A one-dimensional atom A₃BC with contact forces

The real line holds three bosons A of mass 2 and charge −1, one particle B of mass 5 and charge −1 and a fixed centre C of charge 1. H = Σpᵢ²/2mᵢ + Σgᵢⱼδ(xᵢ − xⱼ) over ten pairs (ħ = 1), with the charges' products g(AA) = 1, g(AB) = 1, g(AC) = −1 and g(BC) = −1. Is A₃BC stable, and where is the bottom E of its spectrum?

Decimal bounds are rounded outwards (lower ones down, upper ones up). Percentages come from the printed bounds.

A pair of reduced mass μ has the cusp exp(−κ|x|), with κ = −μg: κ(AA) = −1 × 1 = −1, κ(AB) = −1 × 10/7 = −10/7, κ(AC) = 1 × 2 = 2 and κ(BC) = 1 × 5 = 5. So AC is bound at −½ × 2 × 1 = −1 and BC is bound at −½ × 5 × 1 = −5/2.

Share each particle's kinetic energy equally among its attractive pairs (one for A, one for B), which then have reduced masses μ(AC) = 2 and μ(BC) = 5. Dropping the AA and AB repulsion leaves E ≥ −Σμg²/2 = −11/2 = −5.5000.

Barta: E is at least the least Hψ/ψ of any positive ψ. The product ψ of the ten cusps cancels every δ, and decays in each gap at the rate a = Σκ of the pairs spanning it. With vᵢ = −∂ᵢ ln ψ/mᵢ, the ten orderings up to reflection have
ordering | a | v | Hψ/ψ = −Σ½mv²
AAABC | −10/7, −6/7, 12/7, 11 | 5/7, −2/7, −9/7, −13/7, 0 | −1065/98
AAACB | −10/7, −6/7, 12/7, 5/7 | 5/7, −2/7, −9/7, 0, 1/7 | −225/98
AABAC | −10/7, −6/7, 39/7, 11 | 5/7, −2/7, −9/7, −19/7, 0 | −1185/98
AABCA | −10/7, −6/7, 39/7, −10/7 | 5/7, −2/7, −9/7, 0, −5/7 | −513/98
AACAB | −10/7, −6/7, 15/7, 5/7 | 5/7, −2/7, 0, 5/7, 1/7 | −113/98
AACBA | −10/7, −6/7, 15/7, −10/7 | 5/7, −2/7, 0, 5/7, −5/7 | −233/98
ABAAC | −10/7, 15/7, 39/7, 11 | 5/7, −5/7, −12/7, −19/7, 0 | −1185/98
ABACA | −10/7, 15/7, 39/7, −10/7 | 5/7, −5/7, −12/7, 0, −5/7 | −513/98
ACAAB | −10/7, 39/7, 15/7, 5/7 | 5/7, 0, 12/7, 5/7, 1/7 | −393/98
BAAAC | 5/7, 15/7, 39/7, 11 | −1/7, −5/7, −12/7, −19/7, 0 | −1065/98
The least value, in AABAC and ABAAC, proves E ≥ −1185/98 ≥ −12.0919. The rate between A and A₂BC is −10/7, so ψ is not normalizable and is no trial state.

The v need not be a gradient. Squaring ∂ᵢ + mᵢvᵢ proves E ≥ −max Σ½mv² whenever the separation speeds of two neighbours, before and after their exchange, add up to at least −2g: −2 for AA, −2 for AB, 2 for AC and 2 for BC. The centre C keeps v = 0. The optimum rounds to this, with v reversed and negated in mirror images.
ordering | v | Σ½mv²
AAABC | 0, 0, −0.38, −1.02, 0 | 2.7454
AAACB | 0, 0, −0.55, 0, 0.98 | 2.7035
AABAC | 0, 0, −0.24, −1.6, 0 | 2.704
AABCA | −0.01, −0.19, −1.01, 0, 0.4 | 2.74645
AACAB | 0, −0.49, 0, 1.45, 0.38 | 2.7036
AACBA | 0, −0.5, 0, 0.99, 0.06 | 2.70385
ABAAC | 0, 0, −0.55, −1.55, 0 | 2.705
ABACA | 0, −0.32, −1.5, 0, 0.45 | 2.7085
ACAAB | −0.45, 0, 1.51, 0.51, 0 | 2.7427
BAAAC | 0, 0, −0.55, −1.55, 0 | 2.705
In AACBA, for instance, AA has 2 × (−0.5) = −1, AC has 0.5 + 1.5 = 2 with ACABA, CB has 0.99 + 1.01 = 2 with AABCA and BA has −0.93 − 1.07 = −2 with AACAB. Hence E ≥ −2.74645.

For an upper bound, let the rate in a gap depend freely on the two groups that it separates: a = 0.01 for A–A₂BC, 3.3 for B–A₃C, 8.9 for C–A₃B, 0.62 for A₂–ABC, 4.4 for AB–A₂C, 6.2 for AC–A₂B and 2.3 for BC–A₃.
ordering | probability, rounded to sum to 1 | v | Σ½mv² | contacts Σga
AAABC | 0.0012 | −0.005, −0.305, −0.84, −1.32, 0 | 5.155 | 0.01 + 0.62 + 2.3 − 8.9 = −5.97
AAACB | 0.0032 | −0.005, −0.305, −0.84, 0, 0.66 | 1.888 | 0.01 + 0.62 − 2.3 − 3.3 = −4.97
AABAC | 0.0004 | −0.005, −0.305, −1.116, −1.35, 0 | 5.029 | 0.01 + 0.62 + 6.2 − 8.9 = −2.07
AABCA | 0.3895 | −0.005, −0.305, −1.116, 0, 0.005 | 3.207 | 0.01 + 0.62 − 6.2 − 0.01 = −5.58
AACAB | 0.0016 | −0.005, −0.305, 0, 0.55, 0.66 | 1.485 | 0.01 − 0.62 − 4.4 + 3.3 = −1.71
AACBA | 0.5489 | −0.005, −0.305, 0, 0.878, 0.005 | 2.020 | 0.01 − 0.62 − 4.4 + 0.01 = −5
ABAAC | 0.0001 | −0.005, −0.878, −0.9, −1.35, 0 | 4.560 | 0.01 + 4.4 + 6.2 − 8.9 = 1.71
ABACA | 0.0549 | −0.005, −0.878, −0.9, 0, 0.005 | 2.737 | 0.01 + 4.4 − 6.2 − 0.01 = −1.8
ACAAB | 0.0002 | −0.005, 0, 0.9, 0.55, 0.66 | 2.202 | −0.01 − 6.2 + 4.4 + 3.3 = 1.49
BAAAC | under 0.0001 | −0.66, −0.55, −0.9, −1.35, 0 | 4.024 | 3.3 + 4.4 + 6.2 − 8.9 = 5
The unrounded entries give E ≤ −2.5174, and sums of 3, 8 and 24 such functions, with identical particles told apart and then symmetrized, give −2.5565, −2.5652 and −2.5708 (2.2 s).

Against E ≤ −2.5708, relative gaps are 114% for shared kinetic energy, 370% for Barta and 5.9% for the unrounded v, whose bound is −2.7212 (20 ms). Dropping the AA repulsion lowers that to −3.306. Dropping the AB repulsion lowers that to −4.044.

The same bound on the fragments gives thresholds of at least −2.6903 for A + A₂BC, at least −2.6325 for A₂ + ABC, −5/2 for BC + A₃, at least −1.5836 for B + A₃C, at least −1.3889 for AB + A₂C, −1 for AC + A₂B and 0 for C + A₃B. The upper bound is not below the value for A + A₂BC, so stability is left open.